6 to 24 fermions held together by springs and Coulomb repulsion in two dimensions

N identical fermions move in the two-dimensional continuum at zero total momentum, with H = Σpᵢ²/2m + Σv(rᵢⱼ) over all pairs and v(r) = r² + 0.5/r. Units are ħ = m = 1. They have two spin states. Bound the bottom E of the spectrum when these hold 3 + 3, 4 + 3, 8 + 7 or 12 + 12 particles.

Bounds are rounded outwards (lower ones down, upper ones up), with each boson energy in the summary rounded up. Gaps come from the printed numbers.

Pairs. At zero total momentum H is the sum over pairs of ap² + v with a = 2/N (Hall–Post), so an even pair is above that operator's lowest even level, and an odd pair above its lowest odd one. Even pairs outnumber odd ones by at most Σ(column − row) over the Young diagram whose columns are the spin populations.
Stars. H is also half the sum, over each choice of a central particle, of the others moving independently around it in ap² + v with a = 1/(N − 1) (Lévy-Leblond). They must fill its levels by Pauli's rule. Let Fₙ be the sum of the lowest n states; labels such as 1p count the levels within a partial wave. A spin state with n particles then contributes [(N − n)Fₙ + nFₙ₋₁]/2.
Upper bounds come from determinants of oscillator orbitals, the lowest being exp(−r²/2s), filled in the order x, y, xx, xy, …. With Q quanta, their internal kinetic energy is (Q + (N − 1))/2s, and their potential energy is a sum of Talmi integrals Iₖ, the means of v in the densities r²ᵏ exp(−r²/2s). As v is convex in r², any tangent α + λr² lies below it, and that solvable problem bounds E from the same side (envelope theory).

N = 3 + 3. At a = 1/3 the even and odd levels are at least 2.120 and 2.869. The diagram gives −3, so at least 9 of the 15 pairs are odd, and E ≥ 6 × 2.120 + 9 × 2.869 ≥ 38.54. At a = 1/5 the lowest states are at or above 1.918 (1s) and 2.414 (1p ×2), so E ≥ 3 F₃ + 3 F₂ = 3 × 6.746 + 3 × 4.332 ≥ 33.23. The determinant has Q = 4 and ⟨H⟩ = 4.5/s + 5I₀ + 8I₁ + 2I₂. At s = 0.341, I₀, I₁, … ≈ 1.755, 1.901, 2.448, so ⟨H⟩ ≈ 13.20 + 28.88 and E ≤ 42.08. The tangent at r = 1.08 has α ≈ 0.6944 and λ ≈ 0.8015, so E ≥ 15α + 9√(12λ) ≥ 38.32.

N = 4 + 3. At a = 2/7 the even and odd levels are at least 2.053 and 2.717. The diagram gives −6, so on average at least 13.5 of the 21 pairs are odd, and E ≥ 7.5 × 2.053 + 13.5 × 2.717 ≥ 52.07. At a = 1/6 the lowest states are at or above 1.858 (1s), 2.282 (1p ×2) and 2.953 (1d ×2), so E ≥ 1.5 F₄ + 4 F₃ + 1.5 F₂ = 1.5 × 9.375 + 4 × 6.422 + 1.5 × 4.140 ≥ 45.96. The determinant has Q = 6 and ⟨H⟩ = 6/s + 6I₀ + (99/8)I₁ − (3/4)I₂ + (27/8)I₃. At s = 0.314, I₀, I₁, … ≈ 1.746, 1.815, 2.303, 2.861, so ⟨H⟩ ≈ 19.11 + 40.87 and E ≤ 59.98. The tangent at r = 1.09 has α ≈ 0.6881 and λ ≈ 0.8070, so E ≥ 21α + 12√(14λ) ≥ 54.78.

N = 8 + 7. At a = 2/15 the even and odd levels are at least 1.792 and 2.139. The diagram gives −42, so on average at least 73.5 of the 105 pairs are odd, and E ≥ 31.5 × 1.792 + 73.5 × 2.139 ≥ 213.6. At a = 1/14 the lowest states are at or above 1.638 (1s), 1.832 (1p ×2), 2.211 (1d ×2), 2.603 (2s) and 2.655 (1f ×2), so E ≥ 3.5 F₈ + 8 F₇ + 3.5 F₆ = 3.5 × 17.637 + 8 × 14.982 + 3.5 × 12.327 ≥ 224.7. The determinant has Q = 25 and ⟨H⟩ = 19.5/s + ⟨V⟩. At s = 0.217, ⟨H⟩ ≈ 89.9 + 201.0 and E ≤ 290.9. The tangent at r = 1.07 has α ≈ 0.7009 and λ ≈ 0.7959, so E ≥ 105α + 39√(30λ) ≥ 264.1.

N = 12 + 12. At a = 1/12 the even and odd levels are at least 1.672 and 1.897. The diagram gives −120, so at least 198 of the 276 pairs are odd, and E ≥ 78 × 1.672 + 198 × 1.897 ≥ 506.0. At a = 1/23 the lowest states are at or above 1.543 (1s), 1.662 (1p ×2), 1.923 (1d ×2), 2.245 (1f ×2), 2.291 (2s), 2.433 (2p ×2) and 2.598 (1g ×2), so E ≥ 12 F₁₂ + 12 F₁₁ = 12 × 25.556 + 12 × 22.958 ≥ 582.1. The determinant has Q = 56 and ⟨H⟩ = 39.5/s + ⟨V⟩. At s = 0.173, ⟨H⟩ ≈ 228.324 + 525.580 and E ≤ 754.0. The tangent at r = 1.06 has α ≈ 0.7075 and λ ≈ 0.7901, so E ≥ 276α + 79√(48λ) ≥ 681.7.

Summary. The first bound puts every pair in the even level. The gap is between the best lower bound and the upper one, relative to the trial state's kinetic energy.
N | no Pauli rule | parity | stars | envelope | upper bound | gap
3 + 3 | 31.80 | 38.54 | 33.23 | 38.32 | 42.08 | 27% (parity)
4 + 3 | 43.11 | 52.07 | 45.96 | 54.78 | 59.98 | 27% (envelope)
8 + 7 | 188.1 | 213.6 | 224.7 | 264.1 | 290.9 | 30% (envelope)
12 + 12 | 461.4 | 506.0 | 582.1 | 681.7 | 754.0 | 32% (envelope)
Subtracting the energy of a Gaussian state of as many bosons proves that antisymmetry costs at least 38.54 − 33.05 = 5.49 for N = 6, 54.78 − 45.09 = 9.69 for N = 7, 264.1 − 204.8 = 59.3 for N = 15 and 681.7 − 518.1 = 163.6 for N = 24.